Interstitial ordering on the NbO net, with V₁, V₂, V₃, V₄ and V₄′

The infinite NbO net consists of the integer points (x, y, z) with one or two odd coordinates, with metric R² = x² + y² + z². Each site has an occupation n = 0 or 1, and H = Σ V nᵢnⱼ, counting each pair once, with couplings labelled by symmetry class. The particles model guest atoms in the octahedral holes of a bcc metal, ignoring any lower symmetry of the host.

class | R² | example | pairs per site
1 | 1 | (1,0,0) to (1,1,0) | 2
2 | 2 | (1,0,0) to (0,1,0) | 4
3 | 3 | (1,1,0) to (0,0,1) | 4
4 | 4 | (0,1,0) to (2,1,0), a site at its midpoint | 2
4′ | 4 | (−1,0,0) to (1,0,0), no site at its midpoint | 1

Bound the least energy per site E₀ at each filling θ from 0 to 1/4, for (V₁, V₂, V₃, V₄, V₄′) = (3, 1, 1, 1, −1).

With spatial averages θ = ⟨n⟩ and P = ⟨nᵢnⱼ⟩, the energy per site is E = 2V₁P₁ + 4V₂P₂ + 4V₃P₃ + 2V₄P₄ + V₄′P₄′. An inequality that holds in every state of a small cluster can be averaged over all the cluster's symmetry images. That makes it a linear constraint on these moments in any configuration, periodic or not. Below, a, b, c, … are the values on a cluster's sites, in order, and brackets give the classes of their pairs. Coexisting domains of two structures attain the chord between their points (θ, E). Kanamori's method proves a chord to be E₀ by writing E minus the chord as a sum of nonnegative terms.

For (3, 1, 1, 1, −1), E = 6P₁ + 4P₂ + 4P₃ + 2P₄ − P₄′. A search of periodic cells suggests these structures, with moments (θ, P₁, P₂, P₃, P₄, P₄′):
I: the empty lattice; (0, 0, 0, 0, 0, 0); E = 0
II: particles only at (1,2,0), (3,2,0), (0,0,1), (2,1,2), (2,3,2), (0,0,3), with periods (4,0,0), (0,4,0), (0,0,4) (48-site cell); (1/8, 0, 0, 0, 0, 1/8); E = −1/8
III: particles only at (0,1,0), (0,3,0), (0,0,1), (1,0,2), (1,2,2), (0,0,3), with periods (2,2,0), (2,−2,0), (0,0,4) (24-site cell); (1/4, 0, 1/12, 0, 1/12, 1/4); E = 1/4

On the pair a (−1,0,0), b (1,0,0) [in class 4′], L₁ = ⟨b(1−a)⟩ = θ − P₄′ ≥ 0.
Chord I–II is exact, as E + θ = L₁ + 6P₁ + 4P₂ + 4P₃ + 2P₄ ≥ 0.
On the 14-site cluster a (0,0,−1), b (1,0,−1), c (2,0,−1), d (0,−1,0), e (1,−1,0), f (2,−1,0), g (−1,0,0), k (1,0,0), l (0,1,0), m (1,1,0), o (2,1,0), p (0,0,1), r (1,0,1), s (2,0,1), add these lines, whose means follow the arrows:
  4g − (a + c + d + f + l + o + p + s) − 4(b + e + k + m + r) → −24θ
  6(bk + ek + km + kr) + ab + bc + de + ef + lm + mo + pr + rs → 32P₁
  4(be + bm + er + mr) + ak + ck + dk + fk + kl + ko + kp + ks → 24P₂
  ae + am + bd + bf + bl + bo + ce + cm + dr + ep + es + fr + lr + mp + ms + or → 16P₃
  4(br + em) + ac + df + lo + ps → 12P₄
  −4gk → −4P₄′
  ar + bp + bs + cr + dm + el + eo + fm − 2(bg + eg + gm + gr) → 0, in a further class 5, with R² = 5
Over 2¹⁴ states the least sum is −4, so L₂ = 1 − 6θ + 8P₁ + 6P₂ + 4P₃ + 3P₄ − P₄′ ≥ 0.
On a (1,0,−1), b (0,−1,0), c (1,−1,0), d (2,−1,0), e (1,0,0), f (0,1,0), g (1,1,0), k (2,1,0), l (0,−1,1), m (2,−1,1), o (0,0,1), p (1,0,1), r (2,0,1), s (0,1,1), t (2,1,1), u (1,0,2), add:
  2(b + d + f + k + l + m + s + t) − 4(a + u) − 8(c + e + g + o + p + r) → −40θ
  8(ce + eg + ep + op + pr) + 6(ae + pu) + 5(bc + cd + fg + gk + lo + mr + os + rt) + 2(bl + dm + fs + kt) → 100P₁
  8(cp + eo + er + gp) + 6(ac + ag + ou + ru) + be + bo + cl + cm + de + dr + ef + ek + fo + gs + gt + kr + lp + mp + ps + pt → 72P₂
  8(co + cr + go + gr) + 2(ab + ad + af + ak + lu + mu + su + tu) + bp + dp + el + em + es + et + fp + kp → 56P₃
  8(cg + or) + 6(ap + eu) + 2(bd + fk + ls + mt) → 36P₄
  −6(bf + dk + lm + st) → −24P₄′
  4(ao + ar + cu + gu) − (bg + bm + bs + cf + ck + dg + dl + dt + fl + ft + km + ks + lr + mo + ot + rs) → 0, in class 5
  br + cs + ct + do + fr + gl + gm + ko − (al + am + as + at + bu + du + fu + ku) → 0, in a further class 6, with R² = 6
Over 2¹⁶ states the least sum is −8, so L₃ = 2 − 10θ + 25P₁ + 18P₂ + 14P₃ + 9P₄ − 6P₄′ ≥ 0.
On a cluster of 16 sites, optimized weights (not listed), checked on all 2¹⁶ states, give L₄ = 6 − 38θ + 67P₁ + 58P₂ + 54P₃ + 27P₄ − 10P₄′ ≥ 0.
Chord II–III is not proved: E − (3θ − 23/43) = (12/43)L₂ + (19/172)L₃ + (1/172)L₄ + (53/86)P₁ + (44/43)P₃ + (1/86)P₄ ≥ 0 falls 3/86 short, at moments (8/43, 0, 2/43, 0, 0, 7/43) for which no structure was found.

A linear program at fixed θ also bounds E₀, starting from the range that the one-site moment leaves each term alone (Fréchet's inequalities). The table gives its bound at the θ of II and III as larger clusters are admitted, and the worst gap there, relative to the 11/16 by which III beats a random arrangement with the same θ, which has E = 15/16.

θ | 1/8 | 1/4 | gap
each term alone (Fréchet) | −1/8 | −1/4 | 73%
plus L on ≤ 14 sites | −1/8 | 1/4 | 0
plus L on ≤ 16 sites | −1/8 | 1/4 | 0

The searches whose results were kept took 2 s.